The first gap of a non-separable three-dimensional optical lattice, without searching the zone

An atom in the infinite continuum has H = −(∂x² + 0.75∂y² + 0.75∂z²) + V, of period 2π in each coordinate, with

V = −0.6 C₁ − 0.8 C₂ − C₃ + 0.3 C₄ + 0.1 C₅ − 0.3 C₆ − 0.2 C₇
C₁ = cos x
C₂ = cos y
C₃ = cos z
C₄ = cos 2x
C₅ = cos x cos z
C₆ = cos y cos z
C₇ = cos y cos 2z

All quantities are dimensionless, and Eₙ(k) is the nth Bloch level. Bound Δ = min E₂(k) − max E₁(k).

Bounds are rounded outwards (lower ones down, upper ones up). Percentages and bounds on Δ come from the printed numbers.

First compare with separable potentials. For factors in [−1, 1], a product falls short of 1 by at most the sum of their shortfalls, and is at most the mean of their squares. Both bounds are exact at the origin:

−1 + cos x + cos z ≤ C₅ ≤ 1/2 + (1/4) cos 2x + (1/4) cos 2z
−1 + cos y + cos z ≤ C₆ ≤ 1/2 + (1/4) cos 2y + (1/4) cos 2z
−1 + cos y + cos 2z ≤ C₇ ≤ 1/2 + (1/4) cos 2y + (1/4) cos 4z
V ≥ V₋ = −0.35 − 0.5 cos x + 0.3 cos 2x − 0.8 cos y − 0.125 cos 2y − 0.9 cos z − 0.075 cos 2z − 0.05 cos 4z
V ≤ V₊ = 0.55 − 0.6 cos x + 0.325 cos 2x − 1.3 cos y − 1.3 cos z − 0.175 cos 2z

Their bands are sums of one-dimensional bands, whose edges are periodic or antiperiodic levels. Leaving out the constants:

axis | V₋: band 1 starts above | V₋: band 2 starts above | V₊: band 1 ends below
x | −0.105 | 0.411 | −0.061
y | −0.342 | 0.485 | −0.649
z | −0.397 | 0.487 | −0.706

So E₁ ≤ 0.55 − 0.061 − 0.649 − 0.706 = −0.866 and, exciting along x, E₂ ≥ −0.35 + 0.411 − 0.342 − 0.397 = −0.678. That proves Δ ≥ 0.188.

Next put walls at x, y, z = ±π. Every Bloch state is allowed by free (Neumann) walls, and every state within hard (Dirichlet) walls obeys any Bloch condition. So at all k, E₂ is at least the second free level N₂, and E₁ at most the first hard level D₁. The box's states separate by parity. Term by term V ≥ −(0.6×1 + 0.8×1 + 1×1 + 0.3×1 + 0.1×1 + 0.3×1 + 0.2×1) = −3.3, and subdividing the cell proves V ≥ v = −2.71.

The factor cosⁿ(x/2) vanishes on the walls, and has ⟨−∂x²⟩ = n²/(8n − 4) and ⟨cos hx⟩ = n!²/[(n − h)!(n + h)!]. The product with n = 1, 3 and 3 has kinetic energy 1/4 + 27/80 + 27/80, and ⟨C₁⟩ = 1/2, ⟨C₂⟩ = 3/4, ⟨C₃⟩ = 3/4, ⟨C₄⟩ = 0, ⟨C₅⟩ = 3/8, ⟨C₆⟩ = 9/16 and ⟨C₇⟩ = 9/40. So D₁ ≤ −0.901, which with the bound from V₋ gives Δ ≥ 0.223.

N₂ is the least of the second all-even free level and the other parities' lowest ones.

In large bases of sines and cosines, Ritz's method and a Schur complement, with V ≥ −2.71 on the omitted functions, give:

walls | first function | its energy | lowest level | second level
free | 1 | 0 | [−1.054, −1.053] | [0.283, 0.284]
free | sin(z/2) | 0.6875 | [0.052, 0.053] | –
free | sin(y/2) | 0.5875 | [−0.096, −0.095] | –
free | sin(x/2) | 0.55 | [−0.52042, −0.52041] | –
free | sin(y/2) sin(z/2) | 1.2 | [0.763, 0.764] | –
free | sin(x/2) sin(z/2) | 1.2625 | [0.630, 0.631] | –
free | sin(x/2) sin(y/2) | 1.1375 | [0.441, 0.442] | –
free | sin(x/2) sin(y/2) sin(z/2) | 1.775 | [1.347, 1.348] | –
hard | cos(x/2) cos(y/2) cos(z/2) | −0.625 | [−0.94310, −0.94309] | –

So N₂ ≥ −0.52042, from the sin(x/2) level, D₁ ≤ −0.94309, and Δ ≥ 0.42267. Conversely, E₂ ≤ −0.52041 at k = (1/2, 0, 0) and E₁ ≥ −0.94310 at (1/2, 1/2, 1/2), so Δ ≤ 0.42269. Reflected in the walls, a box's states are Bloch states, and here the walls lose nothing within the precision. Smaller bases, with at least one function for each level, fall short of that upper bound on Δ as follows.

kinetic energy up to | free functions | N₂ ≥ | D₁ ≤ | Δ ≥ | relative shortfall | time
1 | 15 | −1.69 | −0.62 | −1.07 | 353% | 86 ms
2.5 | 40 | −0.75 | −0.89 | 0.14 | 67% | 0.2 s
5 | 99 | −0.526 | −0.925 | 0.399 | 5.6% | 0.1 s
10 | 247 | −0.52044 | −0.94298 | 0.42254 | 0.035% | 0.1 s
20 | 628 | −0.52042 | −0.94309 | 0.42267 | 0.0047% | 0.2 s

Moving one pair of walls to 0 and 2π gives N₂ ≥ −0.962 and D₁ ≤ −0.503 for x; N₂ ≥ −1.043 and D₁ ≤ 0.011 for y; N₂ ≥ −1.047 and D₁ ≤ 0.158 for z. Each of these fails to separate the bands.